Weighted clusters for the transverse-field Ising antiferromagnet on the maple-leaf lattice with the diameters of its hexagons, J = (1, 1, 1, 1), h = 2

Spins 1/2 with Pauli matrices X, Y, Z sit on the infinite maple-leaf lattice with the diameters of its hexagons. Its 2D cell has six sites (A1 to A6), and A4(1,1) is A4 shifted by (1,1) cells. Each cell's 18 bonds form four symmetry classes:
class 1, J₁ = 1: A1–A3, A1–A6, A2–A4, A2–A5, A3–A6, A4–A5 (making triangles)
class 2, J₂ = 1: A1–A2, A3–A4(1,1), A5–A6(0,−1) (making dimers)
class 3, J₃ = 1: A1–A4(1,1), A1–A5, A2–A3(−1,−1), A2–A6, A3–A5(0,1), A4–A6(0,−1) (making hexagons)
class 4, J₄ = 1: A1–A2(1,0), A3–A4(1,2), A5–A6(1,0) (diameters, making dimers)
H = Σ J ZᵢZⱼ − h Σ Xᵢ counts each bond once, with h = 2. Bound the ground-state energy per site, e.

Bounds are rounded outwards (lower ones down, upper ones up). Unless stated otherwise, gaps and percentages come from the printed numbers.

Let z₁, z₂, z₃, z₄ be the means of ⟨ZZ⟩ over each class and x that of ⟨X⟩ over the sites. Then e = z₁ + 0.5 z₂ + z₃ + 0.5 z₄ − 2x. A site's X term anticommutes with its half of its bonds, of norm 3. Their squares add, so e ≥ −√(2² + 3²) ≥ −3.6056.

Any state bounds e from above. These repeat a unit along the given cell vectors, perhaps with commuting or disjoint gates on top, so that interval arithmetic can evaluate them on the infinite lattice.
optimized unit | repeated by | e ≤
twelve unentangled spins | (1,2) (1,0) | −2.3008
twelve spins with 36 commuting gates exp(−iθSᶻSᶻ), one a bond, in local axes | (1,2) (1,0) | −2.3465
one 16-site and one 2-site cluster | (1,2) (1,−1) | −2.3460
one 16-site and one 2-site cluster joined by four 4-site gates | (1,2) (1,−1) | −2.3586

For Anderson's cluster bound, spread one cell's total couplings, 6 for z₁, 3 for z₂, 6 for z₃, 3 for z₄ and −12 for x, over the matching terms in a cluster, to make an operator W. Averaged over its symmetry copies, ⟨W⟩ = 6e in the ground state, so e ≥ λ/6 for its lowest eigenvalue λ. The weights can be tuned, and other terms added with weights that cancel over equivalent places, since neither changes that average. These are five of 35 clusters tried with tuned weights, each the best trade-off of bound and simplicity in its size range, except III, picked as a weaker contrast:
I, A1 with five of its six neighbours: A1, A4(1,1), A3, A6, A2, A2(1,0)
II, A1 with its six neighbours and one further site: A1, A4(1,1), A3, A6, A2, A5, A2(1,0), A6(1,0)
III, a class-4 bond with six of its ten neighbours: A1, A2(1,0), A3, A4(1,0), A6, A5(1,0), A2, A1(1,0)
IV, A1 with its six neighbours and four further sites: A1, A4(1,1), A3, A6, A2, A5, A2(1,0), A6(1,0), A3(0,−1), A2(1,1), A5(1,1)
V, a class-1 triangle with six of its nine neighbours and three further sites: A1, A3, A6, A2, A5(0,1), A4(1,1), A5, A4(0,1), A2(1,1), A1(0,1), A6(1,0), A3(−1,−1)

The table has certified lower bounds on e, with the number of free weights in brackets. The gap is from a row's best bound to the best trial state's energy, relative to that energy's magnitude, 2.3586.
cluster | sites | bonds by class | equal weights | tuned weights | added pair terms | added three-site terms | gap | seconds
I | 6 | 3+2+2+1 | −2.6800 | −2.5385 (9) | −2.5218 (20) | −2.5193 (45) | 6.8% | 0.2
II | 8 | 4+2+5+2 | −2.6334 | −2.4757 (16) | −2.4412 (52) | −2.4323 (172) | 3.1% | 9
III | 8 | 6+2+2+1 | −2.8709 | −2.6225 (5) | −2.5983 (12) | −2.5972 (16) | 10% | 0.4
IV | 11 | 7+3+8+3 | −2.6107 | −2.4447 (27) | −2.4172 (124) | not run | 2.5% | 37
V | 12 | 6+3+9+3 | −2.5346 | −2.4858 (6) | −2.4673 (21) | not run | 4.6% | 10
On IV, tuned weights close 66% of the gap from −2.6107 and added pair terms 11%. The 6 sites of I beat the 8 of III by 0.0779.

Number the sites of V from 1 to 12. Each row's terms share its weight evenly.
for | terms | equal weight | mean in a ground state of that W | tuned weight
z₁ | 1–2, 1–3, 2–3 | 3 | −0.254 | 4.1
z₁ | 4–7, 5–8, 6–9 | 3 | −0.404 | 1.9
z₂ | 1–4, 2–6, 3–5 | 3 | −0.117 | 3
z₃ | 1–6, 2–5, 3–4 | 2 | −0.355 | 2.2
z₃ | 1–7, 2–9, 3–8 | 2 | −0.255 | 3.9
z₃ | 4–12, 5–10, 6–11 | 2 | −0.463 | −0.1
z₄ | 7–11, 8–12, 9–10 | 3 | −0.552 | 3
x | 1, 2, 3 | −3 | 0.780 | −5.5
x | 4, 5, 6 | −3 | 0.750 | −0.3
x | 7, 8, 9 | −3 | 0.731 | −5.1
x | 10, 11, 12 | −3 | 0.765 | −1.1
Equal weights let z₃ be −0.463 on 4–12 but −0.255 on the equivalent 1–7. Tuning gives these two terms the weights −0.033 and 1.3, and both means become −0.385 in a mixture of the tuned W's lowest states. With these rounded weights, interval Cholesky factorization proves W ≥ −14.9150, so e ≥ −2.4859. The table's −2.4858 comes from a separate certificate, with the weights tuned to seven decimals.

That optimum still tells apart operators that the lattice makes equivalent. Added terms equalize the sets (a), (b) and (c) in turn, each the best of up to four tried, using three of the 15 further free weights.
set | added terms | mean just before its turn | weight
(a) | Z₁Z₅, Z₂Z₄, Z₃Z₆ | 0.327 | 0.94
(a) | Z₉Z₁₁, Z₈Z₁₀, Z₇Z₁₂ | 0.131 | −0.94
(b) | Z₁Z₁₂, Z₂Z₁₁, Z₃Z₁₀ | −0.052 | −0.33
(b) | Z₄Z₅, Z₄Z₆, Z₅Z₆ | 0.045 | 0.33
(c) | Y₁Y₂, Y₁Y₃, Y₂Y₃ | 0.192 | 0.61
(c) | Y₄Y₇, Y₅Y₈, Y₆Y₉ | 0.128 | −0.61
The eleven earlier weights are now 4.83, 1.17, 3, 2.46, 3.65, −0.11, 3, −5.46, 0.06, −5.26, −1.34. With this rounding, W ≥ −14.8427, so e ≥ −2.4738, a gain of 0.0121. With unrounded weights, the three steps bring 62.2%, 12.5% and 25.3% of the gain. The table's −2.4673 comes from a separate certificate, with all 21 free weights tuned to seven decimals.

The best lower bound is the table's entry for IV with added pair terms, whose certificate isn't printed. So −2.4172 ≤ e ≤ −2.3586, which is 0.0578 to 0.1164 below the unentangled state's −2.3008.
uncertified mean | optimum of cluster IV | best trial state | difference × coefficient in e
z₁ | −0.2371 | −0.2346 | 0.0025
z₂ | −0.0319 | 0.0748 | 0.0534
z₃ | −0.4109 | −0.5154 | −0.1045
z₄ | −0.4906 | −0.5181 | −0.0138
x | 0.7539 | 0.6935 | 0.1208
The last column adds up to 0.0584, which differs from cluster IV's gap of 0.0586 owing to rounding.

Retuning cluster IV, without added terms, at other values of h gives these bounds, beside some of its uncertified means:
h | e ≥ | x
0.5 | −1.7112 | 0.18
1 | −1.8514 | 0.39
1.5 | −2.1015 | 0.60
2.5 | −2.8467 | 0.84
3 | −3.2825 | 0.89
4 | −4.2052 | 0.94
Used as a trial state at another h, the original ground state has energy e + (−x)(h − 2), which can't be below that row's bound. Since e ≤ −2.3586, h = 4 gives x ≤ (−4.2052 + 2.3586)/(−2) ≤ 0.924 and h = 1.5 gives x ≥ (−2.1015 + 2.3586)/0.5 ≥ 0.514.